Keeping one direction of a positive remainder for a linear rotor in an axial field

(a) A linear rotor has H = L² + V with V = cos²θ − 2 cos³θ, in units of its rotational constant. E₀ is its lowest energy. Compare V with a solvable potential, then improve that bound by the Cauchy–Schwarz inequality.
(b) As in (a), with V = 4 cos²θ − 2 cos³θ.

Bounds are rounded outwards (lower ones down, upper ones up). Percentages come from the rounded numbers as printed.

(a) The ground state has no node, so work among functions of θ alone. Here ∇²ψ = ψ″ + ψ′ cot θ, with weight sin θ. With c = cos θ ∈ [−1, 1], V = c² − 2c³.

Without V, H₀ has the levels n(n + 1), with φ = 1 at energy e₀ = 0 and a gap Δ = 2 above it. The remainder P = V + 1 is nonnegative,
  V + 1 = −2c³ + c² + 1 = (1 − c)[2(c + 1/4)² + 7/8] ≥ 0
and dropping it gives E₀ ≥ −1.

Keep instead P ≥ |Pφ⟩⟨Pφ|/⟨P⟩ and H₀ ≥ e₀ + Δ(1 − |φ⟩⟨φ|). Their sum exceeds e₀ by at least the lower eigenvalue δ of a 2 × 2 matrix on the span of φ and Pφ, with trace Δ + ⟨P²⟩/⟨P⟩ and determinant Δ⟨P⟩. Averaging over the normalized measure, ⟨cⁿ⁺²⟩/⟨cⁿ⟩ = (n + 1)/(n + 3) and odd moments vanish, so ⟨c²⟩ = 1/3, ⟨c⁴⟩ = 1/5 and ⟨c⁶⟩ = 1/7. Then
  ⟨P⟩ = ⟨−2c³ + c² + 1⟩ = 1/3 + 1 = 4/3
  ⟨P²⟩ = ⟨4c⁶ − 4c⁵ + c⁴ − 4c³ + 2c² + 1⟩ = 4/7 + 1/5 + 2/3 + 1 = 256/105
  trace = 2 + (256/105)/(4/3) = 134/35 and determinant = 8/3
so E₀ ≥ −1 + δ = −1 + 67/35 − √((67/35)² − 8/3) > −0.0847. From above, φ itself gives E₀ ≤ −1 + 4/3 = 1/3 < 0.3334.

Take ψ = 1 + c/2, so that ψ′ = −(1/2) sin θ. With the same moments,
  norm = ⟨c²/4 + c + 1⟩ = 1/12 + 1 = 13/12
  kinetic = ⟨−c²/4 + 1/4⟩ = −1/12 + 1/4 = 1/6
  potential = ⟨−c⁵/2 − 7c⁴/4 − c³ + c²⟩ = −7/20 + 1/3 = −1/60
and E₀ ≤ (1/6 − 1/60)/(13/12) = 9/65 < 0.1385.

So −0.0847 ≤ E₀ ≤ 0.1385, a gap of 20% of the zero-point energy (1.13). Numerically (uncertified) E₀ ≈ 0.13385. On the same scale the lower bounds −1.0000 and −0.0847 miss it by 100% and 19%, and the upper bounds 0.3334 and 0.1385 by 18% and 0.41%. The projection recovers 81% of what dropping P lost.

(b) With c = cos θ ∈ [−1, 1], V = 4c² − 2c³.

Without V, H₀ has the levels n(n + 1), with φ = 1 at energy e₀ = 0 and a gap Δ = 2 above it. The remainder P = V is nonnegative,
  V = 4c² − 2c³ = c²(4 − 2c) ≥ 0
and dropping it gives E₀ ≥ 0.

Averaging over the normalized measure, ⟨cⁿ⁺²⟩/⟨cⁿ⟩ = (n + 1)/(n + 3) and odd moments vanish, so ⟨c²⟩ = 1/3, ⟨c⁴⟩ = 1/5 and ⟨c⁶⟩ = 1/7. Then
  ⟨P⟩ = ⟨−2c³ + 4c²⟩ = 4/3
  ⟨P²⟩ = ⟨4c⁶ − 16c⁵ + 16c⁴⟩ = 4/7 + 16/5 = 132/35
  trace = 2 + (132/35)/(4/3) = 169/35 and determinant = 8/3
so E₀ ≥ δ = 169/70 − √((169/70)² − 8/3) > 0.636. From above, φ itself gives E₀ ≤ 4/3 < 1.334.

Take ψ = 1 + c/4 − c²/2, so that ψ′ = (c − 1/4) sin θ. With the same moments,
  norm = ⟨c⁴/4 − c³/4 − 15c²/16 + c/2 + 1⟩ = 1/20 − 5/16 + 1 = 59/80
  kinetic = ⟨−c⁴ + c³/2 + 15c²/16 − c/2 + 1/16⟩ = −1/5 + 5/16 + 1/16 = 7/40
  potential = ⟨−c⁷/2 + 3c⁶/2 + 7c⁵/8 − 19c⁴/4 + 4c²⟩ = 3/14 − 19/20 + 4/3 = 251/420
and E₀ ≤ (7/40 + 251/420)/(59/80) = 22/21 < 1.048.

So 0.636 ≤ E₀ ≤ 1.048, a gap of 40% of the zero-point energy. Numerically (uncertified) E₀ ≈ 1.0391. On the same scale the lower bounds 0.000 and 0.636 miss it by 100% and 39%, and the upper bounds 1.334 and 1.048 by 28% and 0.86%. The projection recovers 61% of what dropping P lost.